Order of two Bloch levels at Γ in a rectangular lattice with plane group p2mg

A particle in the infinite continuum has H = −∇² + V, with

V = −0.3 C₁ − 0.2 C₂ − 0.2 C₃
C₁ = cos y
C₂ = sin x sin y
C₃ = sin x sin 2y

The coordinates are the phases bᵢ·r of the cell's reciprocal basis, so ∇² = ∂x² + 0.75∂y², with energies in units of ħ²b₁²/2m. Reciprocal vectors G = (h, j) have integer entries, and |G|² = h² + 0.75j².

At Bloch vector k = (0, 0), sector A is even under (x, y) → (−x + π, y), and odd under (−x, −y). Sector B is even under (−x + π, y) and (−x, −y). Bound their lowest levels, E_A and E_B, and Δ = E_B − E_A.

Bounds are rounded outwards (lower ones down, upper ones up). Percentages, and bounds on Δ for this V, come from the printed numbers.

Term by term V ≥ −(0.3×1 + 0.2×1 + 0.2×1) = −0.7, and subdividing the cell proves V ≥ v = −0.556.

Sector A has symmetrized waves of kinetic energy 0.75, 1, 1.75, …, of which eight are needed.

function | kinetic energy t | mean square
f₁ = sin y | 0.75 | 1/2
f₂ = sin x | 1 | 1/2
f₃ = sin x cos y | 1.75 | 1/4
f₄ = sin 2y | 3 | 1/2
f₅ = sin x cos 2y | 4 | 1/4
f₆ = cos 2x sin y | 4.75 | 1/4
f₇ = cos 2x sin 2y | 7 | 1/4
f₈ = sin x cos 3y | 7.75 | 1/4

C₁f₁ = (1/2) f₄
C₂f₁ = (1/2) f₂ − (1/2) f₅
C₃f₁ = (1/2) f₃ − (1/2) f₈
Vf₁ = −0.1 f₂ − 0.1 f₃ − 0.15 f₄ + 0.1 f₅ + 0.1 f₈
C₁f₂ = f₃
C₂f₂ = (1/2) f₁ − (1/2) f₆
C₃f₂ = (1/2) f₄ − (1/2) f₇
Vf₂ = −0.1 f₁ − 0.3 f₃ − 0.1 f₄ + 0.1 f₆ + 0.1 f₇

So f₁ has energy θ = 0.75, and squared couplings (after normalization) w₂ = 0.1² = 0.01, w₃ = 0.1²/2 = 0.005, w₄ = 0.15² = 0.0225, w₅ = 0.1²/2 = 0.005 and w₈ = 0.1²/2 = 0.005. Orthogonal to f₁ and f₂, H ≥ t + v ≥ 1.75 − 0.556 = 1.194. So E = 0.653 is a lower bound if the Schur complement of H − E on f₁ and f₂ is nonnegative. Each other function lowers that by at most the product of its couplings over t + v − E, which leaves 1/2 × [[a, b], [b, c]], with
a = 0.097 − 0.005/0.541 − 0.0225/1.791 − 0.005/2.791 − 0.005/6.541 ≥ 0.0726
c = 0.347 − 0.045/0.541 − 0.01/1.791 − 0.005/3.541 − 0.005/5.791 ≥ 0.2559
|b| = |−0.1 − 0.015/0.541 − 0.015/1.791| ≤ 0.1362
As a > 0 and ac ≥ b², E_A ≥ 0.653. From above, f₁ + u f₂ has energy (0.75 − 0.2 u + u²)/(1 + u²), and u = 0.35 gives E_A ≤ 0.715.

Sector B starts at t = 0, 0.75, 1.75, …, of which six are needed.

function | t | mean square
g₁ = 1 | 0 | 1
g₂ = cos y | 0.75 | 1/2
g₃ = sin x sin y | 1.75 | 1/4
g₄ = cos 2y | 3 | 1/2
g₅ = sin x sin 2y | 4 | 1/4
g₆ = sin x sin 3y | 7.75 | 1/4

C₁g₁ = g₂
C₂g₁ = g₃
C₃g₁ = g₅
Vg₁ = −0.3 g₂ − 0.2 g₃ − 0.2 g₅
C₁g₂ = (1/2) g₁ + (1/2) g₄
C₂g₂ = (1/2) g₅
C₃g₂ = (1/2) g₃ + (1/2) g₆
Vg₂ = −0.15 g₁ − 0.1 g₃ − 0.15 g₄ − 0.1 g₅ − 0.1 g₆

Here θ = 0, and w₂ = 0.3²/2 = 0.045, w₃ = 0.2²/4 = 0.01 and w₅ = 0.2²/4 = 0.01. Keeping g₁ and g₂, with E = −0.071 below 1.75 − 0.556:
a = 0.071 − 0.01/1.265 − 0.01/3.515 ≥ 0.0602
c = 0.4105 − 0.0025/1.265 − 0.01125/2.515 − 0.0025/3.515 − 0.0025/7.265 ≥ 0.4029
|b| = |−0.15 − 0.005/1.265 − 0.005/3.515| ≤ 0.1554
As a > 0 and ac ≥ b², E_B ≥ −0.071. From above, g₁ + u g₂ has energy (−0.3 u + 0.375 u²)/(1 + 0.5 u²), and u = 0.37 gives E_B ≤ −0.055.

So far −0.786 ≤ Δ ≤ −0.708, which already puts B lower. Now let P project on a sector's n functions of least kinetic energy, listed above or not. Ritz's upper bound ignores the rest. Schur's lower bound keeps the couplings to them, but lowers V to −0.556 among them. Aronszajn's lowers W = V + 0.556 ≥ 0 to WP(PWP)⁻¹PW, and also bounds the second level, which Temple's inequality needs.

sector | n | Ritz (upper) | Schur | Aronszajn | Temple | (upper − best lower)/splitting | time
A | 1 | 0.75 | 0.41 | 0.43 | −9.01 | 43% | 3 ms
A | 3 | 0.696 | 0.674 | 0.675 | 0.550 | 2.8% | 3 ms
A | 7 | 0.6797 | 0.6785 | 0.6785 | 0.6585 | 0.16% | 3 ms
A | 16 | 0.67864700 | 0.67864685 | 0.67864685 | 0.67863966 | 2.0×10⁻⁵% | 4 ms
B | 1 | 0.00 | −0.15 | −0.13 | −0.18 | 17% | 3 ms
B | 3 | −0.0631 | −0.0681 | −0.0679 | −0.0830 | 0.64% | 3 ms
B | 7 | −0.067306 | −0.067394 | −0.067392 | −0.068045 | 0.012% | 3 ms
B | 16 | −0.06738728 | −0.06738750 | −0.06738750 | −0.06739101 | 2.9×10⁻⁵% | 3 ms

Hence −0.74603450 ≤ Δ ≤ −0.74603413, and B is lower. Among all the levels at this k (uncertified), E_A is band 2 and E_B is band 1.

First-order perturbation theory gives Δ = −0.75. Second order gives 0.75 − 0.01/0.25 − 0.005/1 − 0.0225/2.25 − 0.005/3.25 − 0.005/7 ≈ 0.69275 for A, which is provably too high, by about 1.9% of |Δ|. For B it gives 0 − 0.045/0.75 − 0.01/1.75 − 0.01/4 ≈ −0.06821, which is provably too low, by about 0.11% of |Δ|.

With λV in place of V, the two unrounded second-order sums predict Δ ≈ −0.75 − 0.01096 λ².

λ | predicted | certified Δ
−1 | −0.761 | [−0.769, −0.768]
0.25 | −0.751 | [−0.751, −0.750]
0.5 | −0.753 | [−0.751, −0.750]
1 | −0.761 | [−0.747, −0.746]
2 | −0.794 | [−0.712, −0.711]
4 | −0.925 | [−0.615, −0.614]